The Hartree–Fock weight in nitrate, from energy moments

Nitrate, NO₃⁻, is trigonal planar, in the yz plane with one bond along z. It has N–O = 1.25 Å. Ĥ is the Coulomb Hamiltonian of 10 electrons (22 more are frozen) in 8 orbitals: 4e′⁴ 1e″⁴ 1a₂′² of Hartree–Fock (RHF) in aug-cc-pVDZ, and the span of their 3 most occupied MP2 natural virtuals. Its rounded integrals define a finite-basis problem, not the continuum one. Energies are in mEh, with totals counted from E(RHF) = −278.975 Eh. The Fock levels are 4e′ −296 (99% on O), 1e″ −243 (100% on O), 1a₂′ −227 (100% on O), 2a₂″ 500 (53% on O) and 5e′ 1082. Percentages are uncertified weights of orbitals on sets of like atoms and, below, of vectors in excitations i → a of the RHF determinant (only the largest are listed).

ψ is the lowest of 318 ¹A₁ states (in C₂v), with energy E₀. Bound w = |⟨Φ|ψ⟩|², for the RHF determinant Φ, from its Lanczos coefficients a_k (diagonal) and b_k, which encode its energy moments, and a sharp floor under the second level. Bounds are rounded outwards. Widths are taken from the printed bounds; other table entries, intermediate steps and diagnostics use unrounded values.

As exceptions, (V/D)², the share of the variance and the share of the slack come from the printed numbers.

The second ¹A₁ level (83% 1e″ → 2a₂″), rounded down, is β = 390. A verified Cholesky factorization of Ĥ − β plus a rank-one term proves that only ψ lies below it (this step needs the whole matrix, and is not timed below). So w is Φ's whole weight below 390. These are the heaviest excitations in ψ, each with the norm V and mean energy D of its part of ĤΦ, and the first-order weight (V/D)² (all uncertified):
excitation | coupling V | energy D | (V/D)² | weight in ψ
1e″² → 2a₂″² | 154 | 1083 | 0.020 | 0.015
1e″ 1a₂′ → 2a₂″ 5e′ | 181 | 1508 | 0.014 | 0.0096
4e′ 1e″ → 2a₂″ 5e′ | 183 | 1658 | 0.012 | 0.0078
4e′ 1a₂′ → 5e′² | 118 | 2179 | 0.0029 | 0.0026
4e′² → 5e′² | 115 | 2147 | 0.0029 | 0.0020

Their V² make up 93% of the variance, b₁² = 354.89². With a₁ = 0, Cantelli's inequality gives w ≥ 390²/(390² + 354.89²) ≈ 0.547. Next, a₂ = 1974.12, so the Ritz values are 987.06 ∓ √(987.06² + 354.89²) = −61.86 and 2035.98. As E₀ is below the first, averaging (Ĥ − 2035.98)² in Φ gives w ≤ (354.89² + 2035.98²)/2097.84² ≈ 0.971 (Gauss). For the other side, the pivots of the Lanczos matrix minus β start from d₁ = −390, with d₂ = 1974.12 − 390 + 354.89²/390 = 1907.1. Closing the chain with a* = β + b₂²/d₂ = 390 + 728.73²/1907.1 = 668.5 makes β an eigenvalue, with the levels −92.1, 390 and 2344.7 (Gauss–Radau) and the lowest eigenvector (1, −0.2594, 0.2486). No spectrum with these moments has less weight below β (Chebyshev–Markov–Stieltjes), so w ≥ 1/(1 + 0.2594² + 0.2486²) ≈ 0.885.

Repeating this for 7 steps (0.5 ms to find a_k and b_k), the lowest levels also enclose E₀ (Lehmann, Ritz). The last column uses the uncertified w = 0.95963:
k | a_k | b_k | d_k | a* | E₀ ≥ | E₀ ≤ | w ≥ | w ≤ | width/(1 − w)
1 | 0 | 355 | −390 | 67 | −323.0 | 0 | 0.547 | 1 | 11
2 | 1974 | 729 | 1907 | 668 | −92.1 | −61.8 | 0.885 | 0.971 | 2.1
3 | 2958 | 1230 | 2290 | 1051 | −72.8 | −67.4 | 0.944 | 0.964 | 0.50
4 | 3123 | 1402 | 2072 | 1339 | −70.0 | −68.6 | 0.9549 | 0.9607 | 0.14
5 | 3771 | 1315 | 2432 | 1101 | −69.18 | −68.92 | 0.9585 | 0.9599 | 0.035
6 | 3653 | 1437 | 2552 | 1199 | −69.024 | −68.971 | 0.95937 | 0.95969 | 0.0079
7 | 3485 | 1021 | 2285 | 846 | −68.9899 | −68.9828 | 0.959586 | 0.959636 | 0.0012

At k = 3, 78% of the slack is in the lower bound, whose spectrum puts 0.026 at 390. The true second level has no weight, and the heaviest excited levels have 0.0074 at 963 (42% 1e″² → 2a₂″²), 0.011 at 1517 (49% 4e′ 1e″ → 2a₂″ 5e′) and 0.0040 at 1936 (57% 4e′² → 5e′²), uncertified. Lowering β to 161 or 23 would leave w ≥ 0.903 or 0.704. Knowing E₀ = −68.98 would give Eckart's w ≥ 390/458.98 ≈ 0.849, and Gordon's w ≤ 1/(1 + (68.98/354.89)²) ≈ 0.964, and then [0.949, 0.961] at k = 2, [0.9575, 0.9598] at k = 3 and [0.95913, 0.95966] at k = 4.

Varying N–O, with new orbitals each time:
N–O | b₁ | a₂ | b₂ | β | w ≥ (Cantelli) | w at k = 2 | w later | heaviest excitation
1.10 Å | 356 | 2244 | 702 | 544 | 0.700 | [0.936, 0.977] | [0.9689, 0.9712] at k = 4 | 0.99% 1e″² → 2a₂″²
1.25 Å | 355 | 1974 | 729 | 390 | 0.547 | [0.885, 0.971] | [0.9585, 0.9599] at k = 5 | 1.5% 1e″² → 2a₂″²
1.50 Å | 320 | 1714 | 709 | 284 | 0.440 | [0.834, 0.969] | [0.9516, 0.9542] at k = 5 | 1.5% 1e″² → 2a₂″²

So w falls at each step from 1.10 Å to 1.50 Å.